At which order in the interaction does each density-matrix bound fail? Nitrosyl fluoride (FNO), (6e, 6o)

The model geometry is Cs, with these bond lengths in Å: N–F 1.45; N–O 1.14. Angle: O–N–F 111°. H is the Coulomb Hamiltonian of 6 electrons in the 6 active orbitals of a ¹A′ CASSCF/cc-pVDZ solution, with 9 inner orbitals (8 a′, 1 a″) kept full. The orbitals listed are the canonical Hartree–Fock orbitals of this H. This finite model is defined by its integrals in double precision, and its lower bounds say nothing about the continuum.

Orbitals (Cs labels; main atomic weights):
1 (a′): σ(N–O); O 2p 55%, N 2p 40%
2 (a′): σ(N–F); F 2p 66%, N 2p 32%
3 (a″): π(N–O); O 2p 59%, N 2p 39%
4 (a″): π*(N–O); N 2p 57%, O 2p 39%
5 (a′): σ*(N–F); N 2p 50%, F 2p 27%
6 (a′): σ*(N–O); N 2p 36%, O 2p 29%, O 2s 14%

The determinant Φ with occupations |222000⟩ lies at −228.6317 hartree. E is H's lowest singlet eigenvalue, in millihartree (mEh) from there, and −E will be called the correlation energy. Now let F be Φ's Fock operator and H(λ) = F + λ(H − F), with integrals again in double precision. E(λ) is its lowest singlet eigenvalue minus ⟨Φ|H(λ)|Φ⟩. How do the lower bounds on E(λ)/λ² depend on λ?

Energy bounds are rounded outwards (lower ones down, upper ones up). The gaps and percentages that follow come from the printed numbers.

⟨H⟩ is linear in the one- and two-electron density matrices (the moments), so its minimum under conditions that every state obeys is a lower bound, here certified in interval arithmetic. The minimizing moments are called the optimum. With annihilators a, occupations n = a†a and their total N, ⟨B†B⟩ ≥ 0 for any linear combination B of monomials aa (D), a†a† (Q) or a†a (G). For aaa (T1) or a†aa (T2), the three-electron terms cancel in ⟨B†B + BB†⟩ ≥ 0. The moments are spin-invariant, and obey the sum rules ⟨X(N − 6)⟩ = ⟨XS_z⟩ = 0 for X = 1 or a†a.

The orbital energies are −1081, −725, −689, 182, 382, 963 mEh. As λ → 0, E/λ² tends to the MP2 energy. In it, moving electrons i,j → a,b gives −c(x² + y² − xy)/Δ, with the repulsion integrals x = (i,a|j,b) and y = (i,b|j,a), the rise Δ in orbital energies, and c = 1, 2 or 4 orderings of the indices. The largest terms are:
1,3 → 4,6: (1,4|3,6) = 23 and (1,6|3,4) = 169, so −4×(23² + 169² − 23×169)/2915 = −34.6
3,3 → 4,4: (3,4|3,4) = 207, so −207²/1742 = −24.6
2,2 → 5,5: (2,5|2,5) = 232, so −232²/2214 = −24.3
1,1 → 6,6: (1,6|1,6) = 219, so −219²/4088 = −11.7
1,2 → 5,6: (1,5|2,6) = −10 and (1,6|2,5) = −43, so −4×(10² + 43² − 10×43)/3151 = −1.9
2,3 → 4,5: (2,4|3,5) = −7 and (2,5|3,4) = −33, so −4×(7² + 33² − 7×33)/1978 = −1.8
From unrounded integrals, all terms add up to −100.93 (uncertified).

Bounds on E/λ², from above by the numerically exact full-CI state Ψ, with each gap as a share of that correlation energy. Pauli caps each spin orbital at one electron, and – was not solved.
λ | weight of Φ | upper | D+Pauli | DQ | DG | DQG | DQG+T1 | DQG+T1+T2
1/32 | 0.99996 | −101.5165 | −26073 (25584%) | −378 (272%) | −104.69 (3.1%) | −102.882 (1.3%) | −101.6135 (0.096%) | –
1/16 | 0.99983 | −102.1188 | −13433 (13054%) | −379 (271%) | −105.33 (3.1%) | −103.510 (1.4%) | −102.2184 (0.098%) | –
1/8 | 0.9993 | −103.3581 | −7122 (6791%) | −381 (269%) | −106.64 (3.2%) | −104.815 (1.4%) | −103.4715 (0.11%) | −103.3590 (0.00087%)
1/4 | 0.9971 | −105.9873 | −3981 (3656%) | −386 (264%) | −109.46 (3.3%) | −107.631 (1.6%) | −106.1642 (0.17%) | −105.9925 (0.0049%)
1/2 | 0.9866 | −111.9617 | −2425 (2066%) | −399 (256%) | −116.07 (3.7%) | −114.23 (2.0%) | −112.422 (0.41%) | −111.9976 (0.032%)
1 | 0.927 | −128.175 | −1657 (1193%) | −442 (245%) | −134.74 (5.1%) | −133.01 (3.8%) | −129.858 (1.3%) | −128.426 (0.20%)
2 | 0.309 | −204.891 | −1209 (490%) | −744 (263%) | −216.92 (5.9%) | −213.47 (4.2%) | −207.66 (1.4%) | −205.540 (0.32%)
−1/2 | 0.9913 | −92.7315 | −2857 (2981%) | −362 (290%) | −96.12 (3.7%) | −94.417 (1.8%) | −93.145 (0.45%) | −92.7389 (0.0080%)
−1 | 0.970 | −86.3400 | −1840 (2031%) | −353 (309%) | −90.29 (4.6%) | −88.73 (2.8%) | −87.473 (1.3%) | −86.3782 (0.044%)
seconds at λ = 1 | – | – | 0.08 | 0.1 | 0.2 | 0.2 | 0.3 | 1.2

If a gap in E goes as λᵖ, then doubling λ multiplies the gap in E/λ² by 2ᵖ⁻².
conditions | λ | p
D+Pauli | 1/32 to 1/16 | 2 + log₂(13330.8812/25971.4835) = 1.0
DQ | 1/32 to 1/16 | 2 + log₂(276.8812/276.4835) = 2.0
DG | 1/32 to 1/16 | 2 + log₂(3.2112/3.1735) = 2.0
DQG | 1/32 to 1/16 | 2 + log₂(1.3912/1.3655) = 2.0
DQG+T1 | 1/32 to 1/16 | 2 + log₂(0.0996/0.0970) = 2.0
DQG+T1+T2 | 1/4 to 1/2 | 2 + log₂(0.0359/0.0052) = 4.8
To judge by these couplings: D+Pauli fails already at first order; DQ, DG, DQG and DQG+T1 get the second-order (MP2) term wrong; DQG+T1+T2 has an error that falls much faster than λ².

An eigenvalue is the least value of a condition's mean square over B with coefficients of norm 1. These are uncertified, like the moments below (– if above −10⁻⁵).
λ | 1/8 | 1/4 | 1/2 | 1 | 2 | −1/2 | −1
G at the DQ optimum | −0.013 | −0.055 | −0.22 | −0.82 | −2.0 | −0.15 | −0.43
T1 at the DQG optimum | −0.00004 | −0.00017 | −0.00081 | −0.0056 | −0.042 | −0.00090 | −0.0028
T2 at the DQG optimum | −0.00006 | −0.00026 | −0.0013 | −0.0085 | −0.060 | −0.0018 | −0.0051

At λ = 1/4, the DQ optimum violates G, for example on orbitals 2 [σ(N–F)] and 5 [σ*(N–F)]. Take B₁ = a†₅↓a₂↓ and B₂ = a†₂↑a₅↑.
rounded mean of | Ψ | DQ
B₁†B₁ = n₂↓(1−n₅↓) = n₂↓ − n₂↓n₅↓ | 0.999 | 0.993
B₂†B₂ = (1−n₂↑)n₅↑ = n₅↑ − n₂↑n₅↑ | 0.001 | −0.001
B₁†B₂ = a†₂↓a₅↓a†₂↑a₅↑ = a†₂↑a†₂↓a₅↓a₅↑ | −0.029 | −0.076
The last column's −0.001 for B₂ is already impossible, and the cross term makes it worse. For B = B₁ + 8B₂, ⟨B†B⟩ = 0.993 − 64×0.001 − 16×0.076 = −0.287, against 0.599 in Ψ.

At λ = 1/4, the DQG optimum violates T1, for example on orbitals 1 [σ(N–O)], 2 [σ(N–F)], 5 [σ*(N–F)] and 6 [σ*(N–O)]. Take B₁ = a₆↑a₁↓a₁↑ and B₂ = a₅↑a₂↓a₁↑ (braces are anticommutators).
rounded mean of | Ψ | DQG
{B₁†, B₁} = n₁↑n₁↓n₆↑ + (1−n₁↑)(1−n₁↓)(1−n₆↑) = 1 − n₁↑ − n₁↓ − n₆↑ + n₁↑n₁↓ + n₁↑n₆↑ + n₁↓n₆↑ | 0.00002 | 0.00002
{B₂†, B₂} = n₁↑n₂↓n₅↑ + (1−n₁↑)(1−n₂↓)(1−n₅↑) | 0.00005 | 0.00001
{B₁†, B₂} = [n₁↑ + (1−n₁↑)]a†₁↓a†₆↑a₅↑a₂↓ = a†₁↓a†₆↑a₅↑a₂↓ | 0.00001 | 0.00008
In the last column the cross term's size exceeds the Cauchy–Schwarz limit √(0.00002×0.00001) = 0.00001. For B = B₁ − B₂, ⟨B†B + BB†⟩ = 0.00002 + 0.00001 − 2×0.00008 = −0.00013, against 0.00005 in Ψ.

At λ = 2, the DQ optimum violates G, for example on orbitals 2 [σ(N–F)] and 6 [σ*(N–O)]. For B = a†₂↑a₆↓, B†B = (1−n₂↑)n₆↓ = n₆↓ − n₂↑n₆↓ has the mean 0.026 in Ψ, but −0.510 in that optimum.

At λ = 2, the DQG optimum violates T1, for example on orbitals 1 [σ(N–O)], 3 [π(N–O)] and 6 [σ*(N–O)]. For B = a₆↓a₃↑a₁↑, {B†, B} = n₁↑n₃↑n₆↓ + (1−n₁↑)(1−n₃↑)(1−n₆↓) = 1 − n₁↑ − n₃↑ − n₆↓ + n₁↑n₃↑ + n₁↑n₆↓ + n₃↑n₆↓ has the mean 0.010 in Ψ, but −0.016 in that optimum.

At λ = −1, the DG optimum violates Q, for example on orbitals 1 [σ(N–O)], 2 [σ(N–F)] and 5 [σ*(N–F)]. Take B₁ = a†₅↑a†₅↓, B₂ = a†₂↑a†₂↓ and B₃ = a†₁↑a†₁↓.
rounded mean of | Ψ | DG
B₁†B₁ = (1−n₅↑)(1−n₅↓) = 1 − n₅↑ − n₅↓ + n₅↑n₅↓ | 0.9912 | 0.9911
B₂†B₂ = (1−n₂↑)(1−n₂↓) = 1 − n₂↑ − n₂↓ + n₂↑n₂↓ | 0.0061 | 0.0063
B₃†B₃ = (1−n₁↑)(1−n₁↓) = 1 − n₁↑ − n₁↓ + n₁↑n₁↓ | 0.0024 | 0.0024
B₁†B₂ = a₅↓a₅↑a†₂↑a†₂↓ = a†₂↑a†₂↓a₅↓a₅↑ | 0.0776 | 0.0810
B₁†B₃ = a₅↓a₅↑a†₁↑a†₁↓ = a†₁↑a†₁↓a₅↓a₅↑ | 0.0062 | 0.0181
B₂†B₃ = a₂↓a₂↑a†₁↑a†₁↓ = a†₁↑a†₁↓a₂↓a₂↑ | 0.0007 | −0.0007
For B = B₁ − 9B₂ − 5B₃, the last column gives ⟨B†B⟩ = 0.9911 + 81×0.0063 + 25×0.0024 − 18×0.0810 − 10×0.0181 − 90×0.0007 = −0.1406, against 0.1495 in Ψ.

The DQ gap is 48 times the DG gap with repulsion (λ = 1), and 68 times it with attraction (λ = −1).